Pairing of 18 active electrons in levels of a ring: quasi-spin bounds

Above one frozen level, the model keeps six levels (m=±1, m=±2, m=±3, m=±4, m=±5, m=±6) at ε = 0, 3, 8, 15, 24, 35 (in model units), with room for Ω = 2, 2, 2, 2, 2, 2 time-reversed pairs. All 18 electrons are paired (seniority 0). With p_j pairs in level j, and S₊ = Σ S_j₊ creating a pair in any state,
H = 6 p₂ + 16 p₃ + 30 p₄ + 48 p₅ + 70 p₆ − G S₊S₋, G = 15.
Bound the lowest energy E in this sector.

Bounds are rounded outwards (lower ones down, upper ones up), and the terms that go into them to the safe side. Gaps come from the printed numbers, unless stated otherwise.

The levels are quasi-spins 1, 1, 1, 1, 1, 1, with S_j₊S_j₋ = p_j(Ω_j − p_j + 1). The Fermi sea p = (2, 2, 2, 2, 1, 0) gives E ≤ 152 − 15·(2·1 + 2·1 + 2·1 + 2·1 + 1·2) = 2. The total quasi-spin is ≤ 6, so its Casimir gives S₊S₋ ≤ 9·4 = 36 and E ≥ 152 − 15·36 = −388. The state φ that attains 36 fills each level to 3/4, and has energy (3/4)·340 − 540 ≤ −285.0.

Pair vibrations (RPA). Close the lowest five levels, with ten pairs and energy 200. Let b = S_j₋/√Ω_j above and S_j₊/√Ω_j below. Then b†b is at most the number of excitations and [b, b†] ≤ 1, so Bogoliubov's sum of squares for true bosons, if stable, still bounds H from below. Give the bosons the coupling 1.7, and bound the other 13.3 of G by the Casimir. The modes solve
2/z + 2/(z − 6) + 2/(z − 16) + 2/(z − 30) + 2/(z − 48) + 2/(70 − z) = 1/1.7.
At z = 56.29 the left side is at most 0.03554 + 0.03977 + 0.04965 + 0.07608 + 0.24126 + 0.14588 < 1/1.7, so this chemical potential is stable, and the roots below that are ≤ 1.59, 8.69, 19.57, 34.51 and 56.29. Their shifts from the closed levels give the zero-point energy, and the missing pair counts at the chemical potential, so E ≥ 200 − 56.29 − (1.59 − 0) − (8.69 − 6) − (19.57 − 16) − (34.51 − 30) − (56.29 − 48) − 13.3·36 ≥ −355.8.

Schur complement. The state φ draws 9 of 12 places without replacement, so its energy variance is (9·3/11)·[16792/12 − (340/12)²] ≤ 1464.28. Orthogonal to φ the quasi-spin is ≤ 5, so S₊S₋ ≤ 8·3 and H ≥ 152 − 15·24 = −208. The lower root of (−285 − E)(−208 − E) = 1464.28 gives E ≥ −300.8.

Two-level pieces. Write H as a sum of five pieces, each with one step of the spectrum and a share of G, so that E is at least the sum of their minima. With q pairs above level k, a piece is tridiagonal in q, for two quasi-spins that Perron–Frobenius makes maximal.
k | piece | quasi-spins | q | lowest ≥
1 | 6 q − 0.75 S₊S₋ | 1, 5 | 7 to 9 | 16.96
2 | 10 q − 2.1 S₊S₋ | 2, 4 | 5 to 8 | −17.58
3 | 14 q − 3.3 S₊S₋ | 3, 3 | 3 to 6 | −58.81
4 | 18 q − 4.35 S₊S₋ | 4, 2 | 1 to 4 | −106.20
5 | 22 q − 4.5 S₊S₋ | 5, 1 | 0 to 2 | −132.55
Piece 1 has diagonal (19.5, 28.5, 40.5) and off-diagonal −0.75·(√48, 6). Shifted by −16.96, its pivots are 2.54, 0.910, 1.3 > 0.
Piece 2 has diagonal (−0.4, 9.6, 28, 54.8) and off-diagonal −2.1·(√72, √84, √48). Shifted by 17.58, its pivots are 17.2, 8.70, 2.99, 1.6 > 0.
Piece 5 has diagonal (−81, −95, −91) and off-diagonal −4.5·(6, √48). Shifted by 132.55, its pivots are 51.6, 23.4, 0.026 > 0.
Summing all five, E ≥ −298.18.

Barta. No off-diagonal element of H is positive, so E is at least the least local energy Hψ/ψ of any ψ > 0. With the amplitude Π x_j^p_j on each placement of the 9 pairs, Hψ/ψ = Σ 2ε_j p_j − G[9 + (Σ p_j/x_j)(Σ (Ω_j − p_j) x_j)]. For x = 1, 0.972, 0.925, 0.859, 0.774, 0.671, the five lowest of the 50 fillings p and the highest are
(2, 2, 1, 0, 2, 2): 264 − 15·(9 + 10.7033·2.643) ≥ −295.34
(2, 2, 2, 2, 1, 0): 152 − 15·(9 + 9.8401·2.116) ≥ −295.33
(2, 1, 0, 2, 2, 2): 302 − 15·(9 + 10.9218·2.822) ≥ −295.32
(2, 2, 0, 1, 2, 2): 278 − 15·(9 + 10.7864·2.709) ≥ −295.31
(2, 0, 1, 2, 2, 2): 312 − 15·(9 + 10.974·2.869) ≥ −295.27
(0, 2, 2, 2, 2, 1): 270 − 15·(9 + 10.6224·2.671) ≥ −290.59
So E ≥ −295.34.

The projected BCS state (S₁₊ + 0.97 S₂₊ + 0.92 S₃₊ + 0.85 S₄₊ + 0.77 S₅₊ + 0.67 S₆₊)⁹|0⟩/9! has a squared norm of about 14.5, the t⁹ coefficient of (1 + t)² (1 + 0.9409 t)² (1 + 0.8464 t)² (1 + 0.7225 t)² (1 + 0.5929 t)² (1 + 0.4489 t)². It has ⟨p⟩ ≈ 1.62, 1.60, 1.57, 1.50, 1.42, 1.28 and, from unrounded values, Σ 2ε_j⟨p_j⟩ ≤ 237.7936 and ⟨S₊S₋⟩ ≥ 35.414716, so E ≤ 237.7936 − 15·35.414716 ≤ −293.427. Barta's least and greatest local energies Hψ/ψ for a converged ψ > 0 (50 components, 20 ms) give −293.432 ≤ E ≤ −293.431, with ⟨p⟩ ≈ 1.62, 1.60, 1.57, 1.51, 1.42, 1.29. That upper bound is a gain of 295.431 on the sea, of which this projected state misses 0.0014%.

The column G = 15 gives the gap from each lower bound above to −293.431, as a share of that gain. The other two use their own gains, and retuned, unrounded bounds.
method | G = 3.75 | G = 15 | G = 60 | time
Casimir | 234% | 32% | 6.9% | <1 ms
bosons | 113% | 21% | 4.7% | 0.2 s
Schur | 145% | 2.5% | 0.021% | <1 ms
two-level pieces | 42% | 1.6% | 0.081% | 0.1 s
Barta | 22% | 0.65% | 0.029% | 30 ms